The magnetization curve of the spin-(1, ½) Heisenberg cross-coupled ladder

Each cell n ∈ ℤ has spins aₙ and bₙ of lengths 1 and ½ (ħ = 1), and

H = H₀ − h Sᶻ_total, with H₀ = Σₙ [aₙ·aₙ₊₁ + bₙ·bₙ₊₁ + aₙ·bₙ + 0.25 (aₙ·bₙ₊₁ + bₙ·aₙ₊₁)].

Bound M, the ground state's Sᶻ per cell, for h ≥ 0.

Bounds on energies, M and h are rounded outwards (lower ones down, upper ones up). Widths come from the printed bounds.

Let e(h) be the ground-state energy per cell. At h = 2.8, the translates of

K = 0.6 a₁·a₂ + 0.4 a₂·a₃ + b₁·b₂ + 0.2 a₁·b₁ + 0.8 a₂·b₂ + 0.25 a₁·b₂ + 0.3 b₁·a₂ − 0.05 b₂·a₃ − 0.7 aᶻ₁ − 1.8 aᶻ₂ − 0.3 aᶻ₃ − 0.9 bᶻ₁ − 1.9 bᶻ₂

add up to H. The lowest sectors of K begin at −3.117 for total Sᶻ = 0 (26 states), −3.228 for 1 (22), −3.200 for 2 (13) and −2.948 for 3 (5). So e(2.8) ≥ −3.228.

Below, L ≤ e comes in the same way from clusters of up to nine spins, with optimized weights. These are separate certificates, which are not printed, and L(2.8) = −3.082 improves on the bound from K. A matrix-product state with ⟨H₀⟩ ≤ ε and magnetization m (both rounded safely) gives e ≤ U = ε − hm, rounded up. Reversing all spins shows that M ≥ 0 for h > 0. A ground state at h is a trial state at h′, so (h′ − h)M ≤ U(h) − L(h′), and the best h′ on each side gives the last column. A cluster certificate proves M = 1.5 for h > 4.844.

h | ε | m | U | L | proved M
0 | −2.102 | 0 | −2.102 | −2.157 | within ±0.15
0.4 | −2.0898 | 0.0547 | −2.1116 | −2.172 | 0 to 0.24
0.8 | −2.032 | 0.1492 | −2.1513 | −2.218 | 0 to 0.34
1.2 | −1.9191 | 0.2619 | −2.2333 | −2.299 | 0.07 to 0.45
1.6 | −1.7529 | 0.3804 | −2.3615 | −2.421 | 0.17 to 0.57
2 | −1.5335 | 0.5023 | −2.5381 | −2.593 | 0.29 to 0.68
2.4 | −1.2585 | 0.6272 | −2.7637 | −2.815 | 0.42 to 0.80
2.8 | −0.9229 | 0.7563 | −3.0405 | −3.082 | 0.56 to 0.93
3.2 | −0.5234 | 0.8894 | −3.3694 | −3.412 | 0.71 to 1.04
3.6 | −0.0711 | 1.0225 | −3.7521 | −3.784 | 0.85 to 1.17
4 | 0.3997 | 1.1465 | −4.1863 | −4.217 | 1.00 to 1.26
4.4 | 0.8907 | 1.2634 | −4.6682 | −4.69 | 1.12 to 1.36
4.8 | 1.6645 | 1.4305 | −5.2019 | −5.2088 | 1.27 to 1.496
5.2 | 2 | 1.5 | −5.8 | −5.8 | 1.5

The trial magnetization rises at every step of this grid until it saturates.

At h = 2.4, the rows 2 and 2.8 give (−2.593 + 2.7637)/0.4 ≤ M ≤ (−2.7637 + 3.082)/0.4. That interval depends on the cluster (a run of sites in the order a₁, b₁, a₂, …) as follows. The row a₁…a₃ beats the −3.228 of K on the same cluster, because K has simple weights in place of the optimal ones.

best of up to three clusters of each length, by the sum of both L | L(2) | L(2.8) | M(2.4) | width, as a part of saturation | time
a₁…b₂ | −2.967 | −3.367 | 0 to 1.5 | 100% | 0.04 s
a₁…a₃ | −2.759 | −3.198 | 0.01 to 1.09 | 72% | 0.09 s
a₁…b₃ | −2.695 | −3.153 | 0.17 to 0.98 | 54% | 0.1 s
a₁…a₄ | −2.635 | −3.119 | 0.32 to 0.89 | 38% | 0.9 s
a₁…b₄ | −2.617 | −3.105 | 0.36 to 0.86 | 33% | 2 s
first table (up to 9 spins) | −2.593 | −3.082 | 0.42 to 0.80 | 25% | 9 s

The rounded table can't prove an exactly flat plateau, but it limits how wide one can be. A state of magnetization M has ⟨H₀⟩ ≥ L + hM for every row of the first table. To be a ground state it must lie at or below every trial energy, which is possible only between the fields listed here for chosen values of M.

M | ⟨H₀⟩ ≥ | lowest h | highest h
0 | −2.157 | 0 | (−2.032 + 2.157)/0.1492 ≤ 0.84
1/2 | −1.593 | (−1.593 + 1.9191)/(0.5 − 0.2619) ≥ 1.36 | (−0.9229 + 1.593)/(0.7563 − 0.5) ≤ 2.62
1 | −0.184 | (−0.184 + 0.5234)/(1 − 0.8894) ≥ 3.06 | (0.3997 + 0.184)/(1.1465 − 1) ≤ 3.99